Sharing out the kinetic energy in H₆⁵⁺ as a piece of the square lattice

Nuclei 1–6, each of charge 1, are fixed in the xy plane at (0,0), (0,1), (0,2), (1,1), (2,0) and (2,1). An electron in ℝ³, at distances r₁, …, r₆ from them, has H = −½Δ − 1/r₁ − … − 1/r₆ in atomic units. How well do fragments of fewer than 6 nuclei bound its ground energy E from below?

Bounds are rounded outwards (lower ones down, upper ones up). Gaps, and the percentages of them closed, come from the printed bounds.

The point group is Cs, and no two sites are equivalent. The distances are
site | to 1 | to 2 | to 3 | to 4 | to 5 | to 6
1 | 0 | 1 | 2 | 1.41 | 2 | 2.24
2 | 1 | 0 | 1 | 1 | 2.24 | 2
3 | 2 | 1 | 0 | 1.41 | 2.83 | 2.24
4 | 1.41 | 1 | 1.41 | 0 | 1.41 | 1
5 | 2 | 2.24 | 2.83 | 1.41 | 0 | 1
6 | 2.24 | 2 | 2.24 | 1 | 1 | 0

If H is an average of Hamiltonians with charges on fewer sites, E is at least the average of their ground energies, since H's ground state is a trial state for each of these fragments. Single atoms do best with charge 6 each and the weights 1/6, 1/6, 1/6, 1/6, 1/6 and 1/6, which gives E ≥ −18. For more sites, a search with linear programs picks weights, and charges in steps of 0.5. Beyond pairs it skips some sets of sites, favouring the most spread out. Pairs are certified in spheroidal coordinates, larger fragments by Birman–Schwinger.

With nearest-neighbour pairs:
−½Δ − 4/r₁ − 2/r₂ (sites 1 apart) ≥ −10.049, weight 1/4
−½Δ − 2/r₂ − 4/r₃ (sites 1 apart) ≥ −10.049, weight 1/4
−½Δ − 4/r₄ − 2/r₆ (sites 1 apart) ≥ −10.049, weight 1/4
−½Δ − 4/r₅ − 2/r₆ (sites 1 apart) ≥ −10.049, weight 1/4
The charges add up: (1/4)(4) = 1 on {1}; (1/4)(2) + (1/4)(2) = 1 on {2}; (1/4)(4) = 1 on {3}; (1/4)(4) = 1 on {4}; (1/4)(4) = 1 on {5}; (1/4)(2) + (1/4)(2) = 1 on {6}. So E ≥ −(1/4)(10.049) − (1/4)(10.049) − (1/4)(10.049) − (1/4)(10.049) ≥ −10.049.

With all pairs:
−½Δ − 3/r₁ − 3/r₄ (sites 1.41 apart) ≥ −6.981, weight 1/3
−½Δ − 3/r₂ − 3/r₆ (sites 2 apart) ≥ −6.108, weight 1/3
−½Δ − 3/r₃ − 3/r₅ (sites 2.83 apart) ≥ −5.577, weight 1/3
The charges add up: (1/3)(3) = 1 on {1}; (1/3)(3) = 1 on {2}; (1/3)(3) = 1 on {3}; (1/3)(3) = 1 on {4}; (1/3)(3) = 1 on {5}; (1/3)(3) = 1 on {6}. So E ≥ −(1/3)(6.981) − (1/3)(6.108) − (1/3)(5.577) ≥ −6.222.

With triples:
−½Δ − 1.5/r₁ − 2/r₂ − 2.5/r₅ (sites 1, 2, 2.24 apart) ≥ −4.972, weight 1/10
−½Δ − 1.5/r₁ − 2/r₂ − 2.5/r₆ (sites 1, 2.24, 2 apart) ≥ −5.026, weight 2/5
−½Δ − 2/r₁ − 2/r₃ − 2/r₄ (sites 2, 1.41, 1.41 apart) ≥ −5.175, weight 1/8
−½Δ − 2/r₃ − 2/r₄ − 2/r₅ (sites 1.41, 2.83, 1.41 apart) ≥ −4.961, weight 3/8
The charges add up: (1/10)(1.5) + (2/5)(1.5) + (1/8)(2) = 1 on {1}; (1/10)(2) + (2/5)(2) = 1 on {2}; (1/8)(2) + (3/8)(2) = 1 on {3}; (1/8)(2) + (3/8)(2) = 1 on {4}; (1/10)(2.5) + (3/8)(2) = 1 on {5}; (2/5)(2.5) = 1 on {6}. So E ≥ −(1/10)(4.972) − (2/5)(5.026) − (1/8)(5.175) − (3/8)(4.961) ≥ −5.015.

With quadruples:
−½Δ − 2/r₁ − 1.5/r₃ − 2/r₄ − 1/r₅ (sites 2, 1.41, 2, 1.41, 2.83, 1.41 apart) ≥ −5.381, weight 1/4
−½Δ − 2/r₁ − 1.5/r₃ − 2/r₄ − 1/r₆ (sites 2, 1.41, 2.24, 1.41, 2.24, 1 apart) ≥ −5.542, weight 1/4
−½Δ − 2/r₂ − 0.5/r₃ − 1.5/r₅ − 1.5/r₆ (sites 1, 2.24, 2, 2.83, 2.24, 1 apart) ≥ −4.143, weight 1/2
The charges add up: (1/4)(2) + (1/4)(2) = 1 on {1}; (1/2)(2) = 1 on {2}; (1/4)(1.5) + (1/4)(1.5) + (1/2)(0.5) = 1 on {3}; (1/4)(2) + (1/4)(2) = 1 on {4}; (1/4)(1) + (1/2)(1.5) = 1 on {5}; (1/4)(1) + (1/2)(1.5) = 1 on {6}. So E ≥ −(1/4)(5.381) − (1/4)(5.542) − (1/2)(4.143) ≥ −4.803.

All 6 nuclei together, with 9 Sturmian shells each, give −4.4365 ≤ E ≤ −4.4281 in 1.6 s. Gaps are measured from −4.4281.
fragments | site sets tried | lower | gap/(−E) | previous gap closed | added time
atoms | 6 | −18 | 306% | – | –
nearest-neighbour pairs | 5 | −10.049 | 127% | 59% | 0.4 s
all pairs | 15 | −6.222 | 41% | 68% | 0.4 s
triples | 9 | −5.015 | 13% | 67% | 12 s
quadruples | 7 | −4.803 | 8.5% | 36% | 27 s

By weight, the chosen pairs are 2.08 apart, against 1.65 over all 15 pairs. Searching again without one pair takes −6.222 to −6.264 for {1,4}, −6.264 for {2,6} and −6.264 for {3,5}. The pair bound lets each fragment choose its own state, with these uncertified moments:
state | ⟨−½Δ⟩ | ⟨1/r⟩ at 1 | ⟨1/r⟩ at 2 | ⟨1/r⟩ at 3 | ⟨1/r⟩ at 4 | ⟨1/r⟩ at 5 | ⟨1/r⟩ at 6
{1,4}, charges 3, 3 | 3.93 | 1.82 | – | – | 1.82 | – | –
{2,6}, charges 3, 3 | 4.13 | – | 1.71 | – | – | – | 1.71
{3,5}, charges 3, 3 | 4.41 | – | – | 1.66 | – | 1.66 | –
all 6 | 1.3 | 0.848 | 1.18 | 0.777 | 1.37 | 0.680 | 0.833
On average they pay 4.16 of kinetic energy for 10.4 of attraction, where the real state pays 1.3 for 5.7.

The nuclei repel by at least 10.31, so the −10.049 from nearest-neighbour pairs, unlike the atoms' bound, puts this geometry above −0.5, the energy of hydrogen and 5 distant bare nuclei.